A moment hierarchy for spins 3/2 on a triangular prism with all its sides capped

All 9 sites have spin s = 3/2. H = Σ J Sᵢ·Sⱼ over 21 bonds:
J = 1 on 1–2, 1–3, 1–4, 1–7, 1–9, 2–3, 2–5, 2–7, 2–8, 3–6, 3–8, 3–9, 4–5, 4–6, 4–7, 4–9, 5–6, 5–7, 5–8, 6–8, 6–9
It has 262,144 states and 12 site symmetries. Enclose its ground-state energy E₀.

Bounds are rounded outwards (lower ones down, upper ones up). Gaps and percentages come from the printed bounds.

Luttinger–Tisza. As a matrix, J + diag(μ) ⪰ 0 for μ = 2 on {1…6} and 1.6 on {7,8,9}. Then H + ½Σ μSᵢ² is a sum of squares, and E₀ ≥ −½Σ μ s(s+1) = −½(6×2×3.75 + 3×1.6×3.75) ≥ −31.500. With s² instead, unentangled states have ⟨H⟩ ≥ −18.900.

Or split H into solvable pieces and their symmetry images, and add up the minima. S(A) sums the spins on the sites A:
  0.25 S(1,2,3)² ≥ 0.25×(1/2)×(3/2) = 0.1875; likewise S(4,5,6)²
  0.25 S(1,2,7)² ≥ 0.25×(1/2)×(3/2) = 0.1875; likewise S(1,3,9)², S(2,3,8)², S(4,5,7)², S(4,6,9)² and S(5,6,8)²
  0.25 S(1,4,7)² ≥ 0.25×(1/2)×(3/2) = 0.1875; likewise S(1,4,9)², S(2,5,7)², S(2,5,8)², S(3,6,8)² and S(3,6,9)²
Pairs in several pieces get their full J: 2×0.5 = 1 on 1–2, 1–4, 1–7 (and pairs equivalent by symmetry). Subtract the squares' s(s+1) terms, 10.5×3.75 = 39.375. So E₀ ≥ 2×0.1875 + 6×0.1875 + 6×0.1875 − 39.375 = −36.75. Luttinger–Tisza's optimum would make 0.25 S(1,4,7)² ≈ 0.04, below its minimum.

From above, couple spins of sizes a and b to c (a ⊗ b → c), step by step. In a coupled state Sᵢ acts as gᵢS(A) (projection theorem), with g = 1 at first. Joining A to B adds the energy K times the product S(A)·S(B), where K = Σ J gᵢgⱼ over the bonds between them:
  Align S(1,6) to 3: g = 1/2.
  Align S(2,5) to 3: g = 1/2, inner bonds 1×2.25 = 2.25.
  Align S(3,4) to 3: g = 1/2.
  Align S(7,8) to 3: g = 1/2.
  S(1,6) with S(3,4), 3 ⊗ 3 → 2: product (6 − 12 − 12)/2 = −9, K = 4×1×(1/2)×(1/2) = 1, energy −9; g scales by 1/2 and 1/2.
  S(2,5) with S(7,8), 3 ⊗ 3 → 1: product (2 − 12 − 12)/2 = −11, K = 4×1×(1/2)×(1/2) = 1, energy −11; g scales by 1/2 and 1/2.
  S(2,5,7,8) with S₉, 1 ⊗ 3/2 → 5/2: product (8.75 − 2 − 3.75)/2 = 1.5, K = 0, energy 0; g scales by (2 + 1.5)/8.75 = 2/5 and 3/5.
  S(1,3,4,6) with S(2,5,7,8,9), 2 ⊗ 5/2 → 1/2: product (0.75 − 6 − 8.75)/2 = −7, K = 8×1×(1/10)×(1/4) + 4×1×(1/4)×(3/5) = 0.8, energy −5.6.
So E₀ ≤ 2.25 − 9 − 11 − 5.6 = −23.35, with S = 1/2.

Matrix-product states of spin 1/2 keeping 10, 30 and 84 multiplets (1 s) certify E₀ ≤ −24.600, −25.039 and −25.100. From below, minimize ⟨H⟩ over moments that obey ⟨O†O⟩ ≥ 0 for O in a growing span of operators, and two commutator conditions that any ground state meets. Quadratics are Sᵢ·Sⱼ, Sᵢ×Sⱼ and the symmetric traceless tensors SᵢᵃSⱼᵇ (also with i = j). Gaps are relative to the best trial energy, −25.100:
  the identity and the 9 spins, which is Luttinger–Tisza with the best μ (6 moments, <0.1 s): E₀ ≥ −31.500, gap 25%
  + quadratics on the 21 bonds (67 moments, <0.1 s): E₀ ≥ −26.635, gap 6.1%
  + quadratics on all 36 pairs (80 moments, 0.1 s): E₀ ≥ −26.200, gap 4.4%
  + ⟨[H, Sᵢ·Sⱼ×Sₖ]⟩ = 0 (80 moments, <0.1 s): E₀ ≥ −26.138, gap 4.1%
  + ⟨[O†, [H, O]]⟩ ≥ 0 (80 moments, 0.3 s): E₀ ≥ −26.025, gap 3.7%
  + Sᵢ(Sⱼ·Sₖ) and Sᵢ·Sⱼ×Sₖ on connected sites (670 moments, 1 s): E₀ ≥ −25.448, gap 1.4%
So −2.8276 ≤ E₀/9 ≤ −2.7888. Entanglement gains at least −18.9 + 25.1 = 6.2, and the enclosure's width, 0.348, is 5.6% of that.

The quadratics gain 5.3 in reaching −26.200. That bound falls to −26.993 (15% of the gain lost) without Sᵢ·Sⱼ, falls to −30.586 (83% of the gain lost) without Sᵢ×Sⱼ and falls to −26.276 (1% of the gain lost) without the tensors.

Uncertified mean ⟨Sᵢ·Sⱼ⟩ in the last relaxation (trial state in brackets):
  distance 1: −0.81 (−0.81) on 6 pairs like 1–2, −1.61 (−1.66) on 3 pairs like 1–4, −1.31 (−1.27) on 12 pairs like 1–7
  distance 2: 1.17 (1.16) on 6 pairs like 1–5, −0.50 (−0.54) on 6 pairs like 1–8, 1.62 (1.63) on 3 pairs like 7–8
The pieces' gap of 46% arises as the trial state's unrounded correlations give 0.25 S(1,2,3)² ≈ 1.6 against 0.1875, 0.25 S(1,2,7)² ≈ 1.14 against 0.1875 and 0.25 S(1,4,7)² ≈ 0.71 against 0.1875.

With ⟨H⟩ at most the trial energy, quadratics and commutators certify that in any ground state ⟨Sᵢ·Sⱼ⟩, averaged over the 6 pairs like 1–2, is in [−1.38, −0.33], out of [−3.75, 2.25]. Likewise S(S+1) ≤ 5.7, so the total spin is at most 3/2.